Bounds on ground-state correlations in the t–J model on the chain of linked triangles at n = 5/9

Spin-½ electrons move on an infinite one-dimensional lattice with sites A, B and C in each cell, and the operators c are projected so that no site is doubly occupied. Each cell's bonds, with the far end's cell offset in brackets, are of three types:
  α (in triangles): A–B, B–C
  β (in triangles): A–C
  γ (links): C–A(1)
Coordination numbers are 3 for A and C, and 2 for B.

  H = Σ_bonds [−t T_ij + J(S_i·S_j − (1/4) n_i n_j)],

with T_ij = Σ_σ (c†_iσ c_jσ + h.c.), n_i = n_i↑ + n_i↓ and S_i the spin at i. Here t = −1 and J = 0.4. There are n = 5/9 electrons per site, or 5/3 per cell, and e is the ground-state energy per site. What can be proved about ⟨S(A0)·S(B0)⟩ and ⟨n(A0) n(C0)⟩ and about other local means, in any ground state averaged over the translations and point symmetries of H? Sites are named by position, so B1 is site B of cell 1.

Bounds and proved ranges are rounded outwards (lower ends down, upper ends up). Percentages and ratios come from the printed numbers.

Averaging also over spin rotations changes none of the means bounded here. The state's expectation values (moments) have the given density, and obey four more kinds of constraint. Minimizing and maximizing a mean over all symmetric moments that do so is a semidefinite program, whose dual certifies the range.

Positivity: ⟨O†O⟩ ≥ 0 for every O on one bond, and for all linear combinations of the following. Operators are taken from windows: those of radius 0 to 3, counted in bonds, around the site A0 hold 1, 4, 7 and 10 sites. The largest supplies c_i. That of radius 2 supplies S_i; n_i; c†_i c_j; c_i c_j; ñ_i c_j; S_i c_j. Here a pair i, j is a bond; ñ_i = n_i − 2/3. Adjoints and all spin components are included. Positivity is also imposed for all O on the sites A0 B0 C0 A1 B1. These involve 812 moments and give e ≥ −0.7368.

Energy: a ground state lies below every trial state. Uncorrelated sites, filled at random, have energy −10/243. A Fermi sea with one fixed spin direction on each site (a net spin of 0.28 per site) gives e ≤ −0.7008. Matrix-product states of bond dimension 16, 40 and 100 give e ≤ −0.7158, −0.7166 and −0.7170. So the moments' energy is held below −0.7170.

Stationarity: ⟨[H, O]⟩ = 0 for every number-conserving O. A search among O of low degree gave 20 independent equations with no new moments, raising the bound to −0.7361. An example follows. We write S_ij = ½ c†_i σ c_j + h.c. (σ being the Pauli matrices).
O = Σ_σ c†_iσ c_jσ − h.c., with i = B1, j = A1, gives after merging equivalent terms
  2⟨n(A1)⟩ − 2⟨n(B1)⟩ − ⟨T(A1,B1)⟩ + ⟨T(A1,C1)⟩ − ⟨T(C0,B1)⟩ + 0.5⟨n(A1) T(B1,C1)⟩ − 0.5⟨n(B1) T(A1,C1)⟩ − 2⟨S(A1)·S(B1,C1)⟩ + 2⟨S(B1)·S(A1,C1)⟩ + 0.1⟨n(C0) T(A1,B1)⟩ + 0.5⟨n(A1) T(C0,B1)⟩ − 0.4⟨S(C0)·S(A1,B1)⟩ − 2⟨S(A1)·S(C0,B1)⟩ = 0.
From the best trial state's unrounded means these terms are about 1.05, −1.23, 0.58, −0.32, −0.20, −0.20, 0.18, 0.17, −0.15, −0.03, 0.02, −0.05 and 0.18, which cancel to two decimals. Without stationarity, the moments found at the lowest and highest ⟨S(A0)·S(B0)⟩ make it 0.02 and −0.27.

Stability: the state is a ground state of H − μN for some chemical potential μ, so ⟨O†[H − μN, O]⟩ ≥ 0. This is imposed for linear combinations of one-site operators from the window of radius 2. Since μ is unknown, they have to conserve N. For Hermitian O it is the sum rule ⟨[O, [H, O]]⟩ ≥ 0:
  O = n(A1) gives −⟨T(A1,B1)⟩ − ⟨T(A1,C1)⟩ − ⟨T(C0,A1)⟩ ≥ 0;
  O = Sᶻ(A1) gives −0.25⟨T(A1,B1)⟩ − (4/15)⟨S(A1)·S(B1)⟩ − 0.25⟨T(A1,C1)⟩ − (4/15)⟨S(A1)·S(C1)⟩ − 0.25⟨T(C0,A1)⟩ − (4/15)⟨S(C0)·S(A1)⟩ ≥ 0.

The table has the proved ranges as constraints are added, and then as some are weakened again.
constraints | ⟨S(A0)·S(B0)⟩ | ⟨n(A0) n(C0)⟩ | seconds
single bonds and energy | −0.417 to 0.126 | 0.000 to 0.779 | <0.1
positivity and energy | −0.069 to 0.067 | 0.137 to 0.350 | 4
+ stationarity | −0.053 to 0.061 | 0.188 to 0.294 | 4
+ stability | −0.053 to 0.061 | 0.188 to 0.294 | 4
all four, with the mean-field ceiling −0.7008 | −0.087 to 0.067 | 0.164 to 0.324 | 4
no energy ceiling | −0.299 to 0.124 | 0.000 to 0.619 | 4
no energy ceiling and no stability | −0.299 to 0.139 | 0.000 to 0.619 | 4
For ⟨S(A0)·S(B0)⟩, stationarity narrows the range by 16%. With no ceiling it is 3.7 times as wide. For ⟨n(A0) n(C0)⟩, stationarity narrows the range by 50%. With no ceiling it is 5.8 times as wide.

With all constraints, the proved ranges are these, beside uncertified values.
mean | bonds apart | proved range | best trial state | mean field
⟨n(B0)⟩ | 0 | 0.488 to 0.711 | 0.615 | 0.649
⟨n(A0)⟩ | 0 | 0.477 to 0.589 | 0.526 | 0.509
⟨T(A0,B0)⟩ | 1 | −0.646 to −0.451 | −0.583 | −0.608
⟨T(C0,A1)⟩ | 1 | −0.692 to −0.466 | −0.562 | −0.558
⟨T(A0,C0)⟩ | 1 | −0.562 to −0.128 | −0.324 | −0.328
⟨T(B0,A1)⟩ | 2 | −0.064 to 0.358 | 0.201 | −0.002
⟨S(A0)·S(B0)⟩ | 1 | −0.053 to 0.061 | 0.027 | 0.059
⟨S(C0)·S(A1)⟩ | 1 | −0.210 to 0.038 | −0.103 | 0.045
⟨S(A0)·S(C0)⟩ | 1 | −0.066 to 0.065 | 0.031 | 0.058
⟨S(A0)·S(A1)⟩ | 2 | −0.200 to 0.065 | −0.049 | 0.063
⟨S(B0)·S(A1)⟩ | 2 | −0.184 to 0.081 | −0.062 | 0.083
⟨n(A0) n(C0)⟩ | 1 | 0.188 to 0.294 | 0.249 | 0.232
⟨n(C0) n(A1)⟩ | 1 | 0.121 to 0.298 | 0.203 | 0.181
⟨n(A0) n(B0)⟩ | 1 | 0.204 to 0.272 | 0.231 | 0.238
⟨n(B0) n(A1)⟩ | 2 | 0.266 to 0.349 | 0.316 | 0.330
⟨n(A0) n(A1)⟩ | 2 | 0.183 to 0.359 | 0.267 | 0.250

The sign of the spin correlation is left open for ⟨S(A0)·S(B0)⟩, ⟨S(C0)·S(A1)⟩, ⟨S(A0)·S(C0)⟩, ⟨S(A0)·S(A1)⟩ and ⟨S(B0)·S(A1)⟩. The ranges exclude the mean-field value of ⟨S(C0)·S(A1)⟩ and ⟨S(B0)·S(A1)⟩. The energy itself is known to 2.8% of the 0.6758 gained over the uncorrelated sites: −0.7361 ≤ e ≤ −0.7170.